Partition function of an Ising ferromagnet on a wheel of 9 spokes

Spins σ = ±1 on sites a to j have H = −ΣJσσ′ over 18 bonds.
J = 1: ab, ac, ad, ae, af, ag, ah, ai, aj, bc, bj, cd, de, ef, fg, gh, hi, ij
Bound ln Z at kT = 2.

Bounds are rounded outwards (lower ones down, upper ones up), and the gaps between them come from the printed numbers.

As a trial state, keep only the tree ab, ac, ad, ae, af, ag, ah, ai, aj. Correlations multiply along it, with t = tanh(1/2) = 0.4621, so the other bonds' J⟨σσ⟩ are: bc via a, t²; bj via a, t²; cd via a, t²; de via a, t²; ef via a, t²; fg via a, t²; gh via a, t²; hi via a, t²; ij via a, t². Gibbs–Bogoliubov adds (9t²)/T to 10 ln 2 + 9 ln cosh(1/2), so ln Z ≥ 8.973. Retuning the tree's correlations gives 10.180, with aj moving most, to 0.88.

If a random tree contains each bond with probability ρ, then H is the mean of tree models with couplings J/ρ, and convexity bounds ln Z from above. With the two trees
ad, ae, af, ag, ai, bc, bj, gh, ij
ab, ac, ah, aj, cd, de, ef, fg, hi
equally likely, ln Z ≤ 10 ln 2 + 9 ln cosh(1) ≤ 10.836. Over all 5,776 spanning trees, ρ is the effective resistance: 17/38 on ab, ac, ad, ae, af, ag, ah, ai, aj; 21/38 on bc, bj, cd, de, ef, fg, gh, hi, ij. That gives 10.857.

Any n sites can hold Σρ ≤ n − 1, and within that limit the best ρ evens out |J|/ρ. The densest part is the whole graph, with Σ|J| = 18 for nine tree bonds. So ln Z ≤ 10 ln 2 + 9 ln cosh(1) ≤ 10.836, whatever the signs.

Splitting Z by the relative signs of some spins merges them into one, which feels the sum of their fields. Each line bounds one branch's ln Z with its own best ρ, after any constant ΣJσσ′/T among the merged spins.
a = b: field 2c + d + e + f + g + h + i + 2j; 1/2 + 9 ln 2 + 8 ln cosh(17/16) ≤ 10.5958
a = −b: field d + e + f + g + h + i; −1/2 + 9 ln 2 + 6 ln cosh(11/12) + 2 ln cosh(1/2) ≤ 8.2096
a = b = f: field 2c + d + 2e + 2g + h + i + 2j; 1 + 8 ln 2 + 3 ln cosh(7/6) + 4 ln cosh(9/8) ≤ 10.372
a = b = −f: field 2c + d + h + i + 2j; 8 ln 2 + 5 ln cosh(1) + 2 ln cosh(1/2) ≤ 7.955
a = −b = f: field d + 2e + 2g + h + i; 8 ln 2 + 5 ln cosh(1) + 2 ln cosh(1/2) ≤ 7.955
a = −b = −f: field d + h + i; −1 + 8 ln 2 + 2 ln cosh(3/4) + 5 ln cosh(1/2) ≤ 5.663
a = b = f = h: field 2c + d + 2e + 3g + 2i + 2j; 3/2 + 7 ln 2 + ln cosh(3/2) + 2 ln cosh(5/4) + 3 ln cosh(7/6) ≤ 10.178
a = b = f = −h: field 2c + d + 2e + g + 2j; 1/2 + 7 ln 2 + 3 ln cosh(7/6) + ln cosh(1) + 2 ln cosh(1/2) ≤ 7.725
a = b = −f = h: field 2c + d + g + 2i + 2j; 1/2 + 7 ln 2 + 2 ln cosh(5/4) + 2 ln cosh(1) + 2 ln cosh(1/2) ≤ 7.732
a = b = −f = −h: field 2c + d − g + 2j; −1/2 + 7 ln 2 + 3 ln cosh(1) + 3 ln cosh(1/2) ≤ 6.014
a = −b = f = h: field d + 2e + 3g + 2i; 1/2 + 7 ln 2 + ln cosh(3/2) + 3 ln cosh(1) + 2 ln cosh(1/2) ≤ 7.750
a = −b = f = −h: field d + 2e + g; −1/2 + 7 ln 2 + 2 ln cosh(1) + 3 ln cosh(1/2) ≤ 5.580
a = −b = −f = h: field d + g + 2i; −1/2 + 7 ln 2 + ln cosh(1) + 5 ln cosh(1/2) ≤ 5.387
a = −b = −f = −h: field d − g; −3/2 + 7 ln 2 + 5 ln cosh(1/2) ≤ 3.953
The table sums Z over these branches and those of further splits, giving each its own retuned tree for the lower bound. The spins are picked greedily for the upper bound, in an untimed search. Gaps are relative to ln Z − 10 ln 2, which by enumeration is 3.378.
spins merged | ln Z ≥ | ln Z ≤ | gap | time
ab | 10.215 | 10.684 | 14% | 0.08 s
abf | 10.250 | 10.544 | 8.7% | 0.1 s
abfh | 10.279 | 10.438 | 4.7% | 0.2 s
abfhd | 10.301 | 10.348 | 1.4% | 0.1 s
abfhdi | 10.309 | 10.310 | 0.030% | 0.05 s

Of nine rings of 3 bonds, none is frustrated; of nine rings of 4 bonds, none is frustrated. Enumeration gives the levels −18 (×2), −12 (×18), −10 (×18), −8 (×18), … and ln Z = 10.309. Bethe's choice ρ = 1 gives 9.094, which the bounds already show to be too low. At other temperatures, without branching, ln Z is bounded as follows.
T | tree ≥ | exact | reweighted ≤
8 | 7.02 | 7.09 | 7.21
4 | 7.45 | 7.66 | 8.02
1 | 18.71 | 18.72 | 18.86
1/2 | 36.69 | 36.69 | 36.70